Boundary terms in a cluster bound for the ionic Hubbard model on the square lattice of staggered dimers at n = 5/6

Spin-½ electrons move on an infinite two-dimensional lattice with sites A and B in each cell. Each cell's bonds, with the far end's cell offset in brackets, are of three types:
  α (dimers): A–B, with t = 1
  β (between dimers): B–A(1,0), B–A(0,1), with t = 0.5
  γ (between dimers): B–A(1,1), with t = 0.5
Each site has four bonds.

  H = −Σ_bonds t T_ij + Σ_sites [U d_i + ε n_i],

with T_ij = Σ_σ (c†_iσ c_jσ + h.c.), n_i = n_i↑ + n_i↓ and d_i = n_i↑ n_i↓. Here U = 4; ε = 1 on A; ε = −1 on B. There are n = 5/6 electrons per site, or 5/3 per cell, and e is the ground-state energy per site.

Take the cluster A00 B00 A01 A11, with sites numbered 1 to 4 in that order. Sites are named by position, so B10 is site B of cell (1,0). Which equalities between the means of equivalent operators raise its lower bound on e most, starting from equal weights?

Bounds are rounded outwards (lower ones down, upper ones up). Gaps and percentages come from the printed numbers.

Averaging a ground state over the lattice's symmetries keeps its energy and gives equivalent terms equal means. So if a cluster operator h has the same total coefficient, for each type of term, as one cell of H − μ Σ n_i, then 2e − (5/3)μ = ⟨h⟩, which is at least the lowest level λ of h over all sectors of particle number and Sᶻ. Each bound has its own best μ, and a cluster's means refer to a mixture of the lowest states of h with the right density. The cluster has the bonds α 12, β 23, γ 24. Equal weights give
  h = −(T_12 + T_23) − 0.5 T_24 + (4/3)(d_1 + d_3 + d_4) + 4 d_2 + (1/3)(n_1 + n_3 + n_4) − n_2 − μ[(1/3)(n_1 + n_3 + n_4) + n_2],
and e ≥ −1.1852 at μ ≈ 1.17. The largest sector has 36 states. Some of the means that should agree are (uncertified)
  n_1 0.477, n_3 0.477, n_4 0.874.

Upper bounds come from trial states. Uncorrelated sites, filled at random so as to minimize just the on-site terms, have energy −1/6. A Hartree–Fock state (local spins up to 0.35, a net spin of 0.08 per site) gives e ≤ −0.6521. Separate strips holding 7/8 of the bonds, in matrix-product states of bond dimension 120, give e ≤ −0.7194. A gap is the distance from a lower bound to −0.7194, relative to the energy −1/6 + 0.7194 ≈ 0.5527 gained over the uncorrelated sites.

If operators F and G are equivalent in the lattice, a multiple of F − G may be added to h, and the best one forces ⟨F⟩ = ⟨G⟩. We write S_i for the spin at i, P_ij = c†_i↑ c†_i↓ c_j↓ c_j↑ + h.c., X_ij = Σ_σ (c†_iσ c_jσ + h.c.) n_i,−σ and Y_ij = Σ_σ (c†_iσ c_jσ + h.c.)(n_i,−σ − n_j,−σ)². For the five types of operator whose means disagree most, among simple ones on up to three orbitals, imposing just the most violated relation gives
  T_13 − T_34, with mean 0.945: e ≥ −1.1693;
  n_4 − n_3, with mean 0.397: e ≥ −1.1700;
  n_3 n_4 − n_1 n_3, with mean 0.303: e ≥ −1.1693;
  Y_13 − Y_34, with mean 0.211: e ≥ −1.1746;
  X_13 − X_34, with mean 0.140: e ≥ −1.1693.
Each step below makes such trials and keeps the best, reoptimizing all coefficients. An arrow is a translation, and ~ another symmetry.
step | F | G | their sites | ⟨F⟩, ⟨G⟩ before | both after | lower bound | its rise as a share of the starting gap
1 | T_13 | T_34 | A00 A01 ~ A01 A11 | 0.931, −0.014 | 0.646 | −1.1693 | 3.4%
2 | n_4 | n_3 | A11 → A01 | 0.685, 0.463 | 0.551 | −1.1616 | 1.7%
3 | d_1 | d_4 | A00 → A11 | 0.040, 0.009 | 0.022 | −1.1532 | 1.8%
4 | d_3 | d_4 | A01 → A11 | 0.036, 0.022 | 0.027 | −1.1509 | 0.5%
5 | S_1·S_3 | S_3·S_4 | A00 A01 ~ A01 A11 | −0.002, −0.026 | 0.001 | −1.1495 | 0.3%
6 | X_43 | X_31 | A11 A01 ~ A01 A00 | 0.110, 0.076 | 0.084 | −1.1480 | 0.3%
7 | n_1 | n_3 | A00 → A01 | 0.601, 0.552 | 0.569 | −1.1470 | 0.2%
8 | X_13 | X_34 | A00 A01 ~ A01 A11 | 0.097, 0.084 | 0.089 | −1.1466 | 0.1%
9 | P_34 | P_13 | A01 A11 ~ A00 A01 | 0.016, 0.009 | 0.012 | −1.1461 | 0.1%
10 | n_3 n_4 | n_1 n_3 | A01 A11 ~ A00 A01 | 0.313, 0.283 | 0.283 | −1.1456 | 0.1%

At step 3 the largest mismatch, 0.091 between n_1 and n_3, would have gained 0.0024, against 0.0084 for the one kept. Steps 1, 5, 6, 8, 9 and 10 bring in operators that h did not contain. Rounded to three decimals, the final certificate, at μ = 1.438, adds to h
  0.09(T_13 − T_34) + 0.057(n_4 − n_3) + 0.205(d_1 − d_4) + 0.893(d_3 − d_4) + 0.3(S_1·S_3 − S_3·S_4) + 0.101(X_43 − X_31) + 0.076(n_1 − n_3) + 0.204(X_13 − X_34) + 0.347(P_34 − P_13) + 0.055(n_3 n_4 − n_1 n_3).
With 0, 1, 2, … electrons the lowest levels are about 0.00, −3.18, −4.688, −4.688, −4.688, −4.40, −3.50, −0.92, 2.25. The proved minimum gives e ≥ [−4.6883 + 1.438 × 5/3]/2 ≥ −1.1459. A separate certificate, not shown, has less rounded coefficients, and its own minimum over all particle numbers gives −1.1456.

Optimizing the weights of H's terms imposes 4 relations and gives −1.1539. Whole families add to that:
family | more relations | lower bound | share of that gap closed
+ X_ij | 2 | −1.1504 | 0.8%
+ T_ij | 1 | −1.1504 | 0.8%
+ P_ij | 1 | −1.1532 | 0.2%
+ Y_ij | 1 | −1.1532 | 0.2%
+ S_i·S_j | 1 | −1.1535 | 0.1%
+ n_i n_j | 1 | −1.1536 | 0.1%
+ the families on up to two orbitals together | 10 | −1.1456 | 1.9%
The single families' largest mismatches at the optimized weights are X_13 0.096 against X_34 0.044; T_13 0.549 against T_34 0.170; P_13 0.013 against P_34 −0.001; Y_13 0.159 against Y_34 0.108; S_3·S_4 0.006 against S_1·S_3 −0.010; n_1 n_3 0.265 against n_3 n_4 0.248.
The families n_i d_j and d_i d_j, with three relations in all, gain next to nothing alone and have no row. The last row took <0.1 s from a warm start, and the ten chosen relations reach 100% of its gain over their starting point.

The gap 0.4262 of the best bound splits among the terms of H by the difference of their uncertified means:
term | coefficient per site | mean in the bound | in the best trial state | part of the gap
d_i on A | 2 | 0.028 | 0.025 | −0.006
n_i on A | 0.5 | 0.571 | 0.611 | 0.020
d_i on B | 2 | 0.214 | 0.142 | −0.144
n_i on B | −0.5 | 1.096 | 1.056 | 0.020
T_ij on α bonds | −0.5 | 1.160 | 1.163 | −0.002
T_ij on β bonds | −0.5 | 1.250 | 0.334 | 0.458
T_ij on γ bonds | −0.25 | 0.649 | 0.329 | 0.080

Result: −1.1456 ≤ e ≤ −0.7194, a gap of 77%. The lower bound comes from the separate certificate for step 10. The best mean-field energy found, −0.6521, is too high by 0.0673 to 0.4935.